Casimir bounds for spins 1 on a pair of 7-rings joined by one bond

All 14 sites have spin s = 1. H = Σ J Sᵢ·Sⱼ over 15 bonds:
J = 4 on 1–8
J = 1 on 1–2, 1–7, 4–5, 8–9, 8–14, 11–12
J = −1 on 2–3, 3–4, 5–6, 6–7, 9–10, 10–11, 12–13, 13–14
Bound E₀, the lowest of its 4,782,969 energies, by splitting H into solvable pieces.

Bounds are rounded outwards (lower ones down, upper ones up). Gaps, the slack and its shares come from the printed numbers.

If H is a sum of pieces, E₀ is at least the sum of their lowest eigenvalues. S(A) sums the spins on the sites A, so S(A)² = Σ s(s+1) + 2Σ Sᵢ·Sⱼ. Two such spins of sizes a and b, coupled to c (written a ⊗ b → c), have S(A)·S(B) = [c(c+1) − a(a+1) − b(b+1)]/2. Images are under the 8 symmetries generated by (9 14)(10 13)(11 12), (2 7)(3 6)(4 5) and (1 8)(2 9)(3 10)(4 11)(5 12)(6 13)(7 14).

Minimizing each bond, E₀ ≥ −6×1×(1 + 1) − 4×1×(1 + 1) − 8×1×1 = −28. That would need S₁·S(2,7,8) = −3×2 = −6, below its minimum −4.

A star is a site with some of its neighbours. A linear program shares the couplings among stars:
  S₁·S(2,8) ≥ −1×(2 + 1) = −3; likewise S₁·S(7,8), S₈·S(1,9) and S₈·S(1,14)
  −S₂·S₃ ≥ −1×1 = −1; likewise S₆·S₇, S₉·S₁₀ and S₁₃·S₁₄
  −S₃·S₄ ≥ −1×1 = −1; likewise S₅·S₆, S₁₀·S₁₁ and S₁₂·S₁₃
  S₄·S₅ ≥ −1×(1 + 1) = −2; likewise S₁₁·S₁₂
Pairs in several pieces get their full J: 4×1 = 4 on 1–8 (and pairs equivalent by symmetry). So E₀ ≥ −4×3 − 4×1 − 4×1 − 2×2 = −24.

S(A)², S(B)² and S(A)·S(B) commute, so mixed pieces are solvable too, bonded or not:
  −0.16 S₂·S(1,3,4,7,8) + 0.03 S(1,3,4,7,8)² is least at 1 ⊗ 2 → 3: −0.16×2 + 0.03×6 = −0.14 [4 images]
  −0.06 S(2,3)·S(1,4,7,8) − 0.05 S(2,3)² + 0.03 S(1,4,7,8)² is least at 2 ⊗ 2 → 4: −0.06×4 − 0.05×6 + 0.03×6 = −0.36 [4 images]
  −0.06 S(4,5)·S(1,2,3,8) + 0.22 S(4,5)² is least at 0 ⊗ 4 → 4: −0.06×0 + 0.22×0 = 0 [4 images]
  1.32 S₁·S(2,7,8) + 0.22 S(2,7,8)² is least at 1 ⊗ 3 → 2: 1.32×(−4) + 0.22×12 = −2.64 [2 images]
  −0.06 S₂·S(3,4,5) + 0.015 S(3,4,5)² is least at 1 ⊗ 2 → 3: −0.06×2 + 0.015×6 = −0.03 [4 images]
  −0.22 S₂·S(1,8) + 0.11 S(1,8)² is least at 1 ⊗ 1 → 2: −0.22×1 + 0.11×2 = 0 [4 images]
  −0.68 S₃·S(2,4) + 0.17 S(2,4)² is least at 1 ⊗ 2 → 3: −0.68×2 + 0.17×6 = −0.34 [4 images]
  0.03 S₄·S(5,6) − 0.145 S(5,6)² is least at 1 ⊗ 2 → 1: 0.03×(−3) − 0.145×6 = −0.96 [4 images]
  −0.12 S₁·S₉ ≥ −0.12×1×1 = −0.12; likewise S₁·S₁₄, S₂·S₈ and S₇·S₈
Pairs in several pieces get their full J: 1.32 + 2×0.06 − 0.06 − 0.16 − 0.22 = 1 on 1–2; 0.06 − 0.06 = 0 on 1–3, 1–10, 2–6; 2×0.06 − 2×0.06 = 0 on 1–4, 1–11, 2–5; 2×1.32 + 4×0.22 + 8×0.06 = 4 on 1–8; 0.44 + 2×0.06 − 0.06 − 0.12 − 0.16 − 0.22 = 0 on 1–9; −0.06 − 0.1 − 0.16 − 0.68 = −1 on 2–3; 0.34 − 3×0.06 − 0.16 = 0 on 2–4; 0.44 − 2×0.06 − 2×0.16 = 0 on 2–7; 0.06 + 0.03 − 2×0.06 − 0.29 − 0.68 = −1 on 3–4; 2×0.03 − 0.06 = 0 on 3–5; 2×0.44 + 4×0.03 = 1 on 4–5 (and pairs equivalent by symmetry). Subtract the squares' s(s+1) terms, 5.02×2 = 10.04. So E₀ ≥ −4×0.14 − 4×0.36 − 2×2.64 − 4×0.03 − 4×0.34 − 4×0.96 − 4×0.12 − 10.04 = −23.12.

Any state's mean energy bounds E₀ from above. A collinear state with 2, 3, 4, 8 down frustrates 1–7, 11–12 and gives −4 − 12×1 + 2×1 = −14. In a coupled state Sᵢ acts as gᵢS(A) (projection theorem), with g = 1 at first. Joining A to B adds the energy K times the product S(A)·S(B), where K = Σ J gᵢgⱼ over the bonds between them:
  Align S(2,3,4) to 3: g = 1/3, inner bonds −2×1×1 = −2.
  Align S(5,6,7) to 3: g = 1/3, inner bonds −2×1×1 = −2.
  Align S(9,10,11) to 3: g = 1/3, inner bonds −2×1×1 = −2.
  Align S(12,13,14) to 3: g = 1/3, inner bonds −2×1×1 = −2.
  S₁ with S₈, 1 ⊗ 1 → 0: product (0 − 2 − 2)/2 = −2, K = 4, energy −8.
  S(2,3,4) with S(5,6,7), 3 ⊗ 3 → 0: product (0 − 12 − 12)/2 = −12, K = 1×(1/3)×(1/3) = 1/9, energy −4/3.
  S(9,10,11) with S(12,13,14), 3 ⊗ 3 → 0: product (0 − 12 − 12)/2 = −12, K = 1×(1/3)×(1/3) = 1/9, energy −4/3.
So E₀ ≤ −4×2 − 8 − 2×4/3 = −56/3, with S = 0.

method | certified E₀ | relative gap to −20.505
15 bonds | ≥ −28.000 | 37%
+ 20 stars | ≥ −24.000 | 17%
34 pieces as above | ≥ −23.120 | 13%
best mixed pieces found on pairs, ≤ 6 connected sites, stars or bicliques (0.1 s) | ≥ −23.071 | 13%
SDP, ⟨O†O⟩ ≥ 0 for O linear in the spins (22 moments, <0.1 s) | ≥ −33.228 | 62%
SDP, O quadratic (704 moments, 1 s) | ≥ −20.732 | 1.1%
collinear | ≤ −14.000 | 32%
coupled | ≤ −18.666 | 9.0%
matrix-product state (69 multiplets kept, S = 0, 1 s) | ≤ −20.505 | 0

Uncertified ⟨Sᵢ·Sⱼ⟩, averaged over images, in the matrix-product state (coupled state in brackets): −0.935 (0.000) on 1–2, −1.661 (−2.000) on 1–8, 0.871 (1.000) on 2–3, 0.849 (1.000) on 3–4, −1.623 (−1.333) on 4–5. The last split's slack, −20.505 + 23.12 = 2.615, divides among its pieces by how far their means in that state (from unrounded correlations) exceed their minima:
piece | mean | minimum | share with images
−0.06 S(4,5)·S(1,2,3,8) + 0.22 S(4,5)² | 0.165 | 0 | 25%
−0.22 S₂·S(1,8) + 0.11 S(1,8)² | 0.11 | 0 | 17%
1.32 S₁·S(2,7,8) + 0.22 S(2,7,8)² | −2.44 | −2.64 | 15%
−0.06 S(2,3)·S(1,4,7,8) − 0.05 S(2,3)² + 0.03 S(1,4,7,8)² | −0.281 | −0.36 | 12%
−0.16 S₂·S(1,3,4,7,8) + 0.03 S(1,3,4,7,8)² | −0.062 | −0.14 | 12%
0.03 S₄·S(5,6) − 0.145 S(5,6)² | −0.903 | −0.96 | 9%
−0.68 S₃·S(2,4) + 0.17 S(2,4)² | −0.311 | −0.34 | 4%
−0.12 S₁·S₉ | −0.093 | −0.12 | 4%
−0.06 S₂·S(3,4,5) + 0.015 S(3,4,5)² | −0.021 | −0.03 | 1%
Rounding makes the shares total 99%.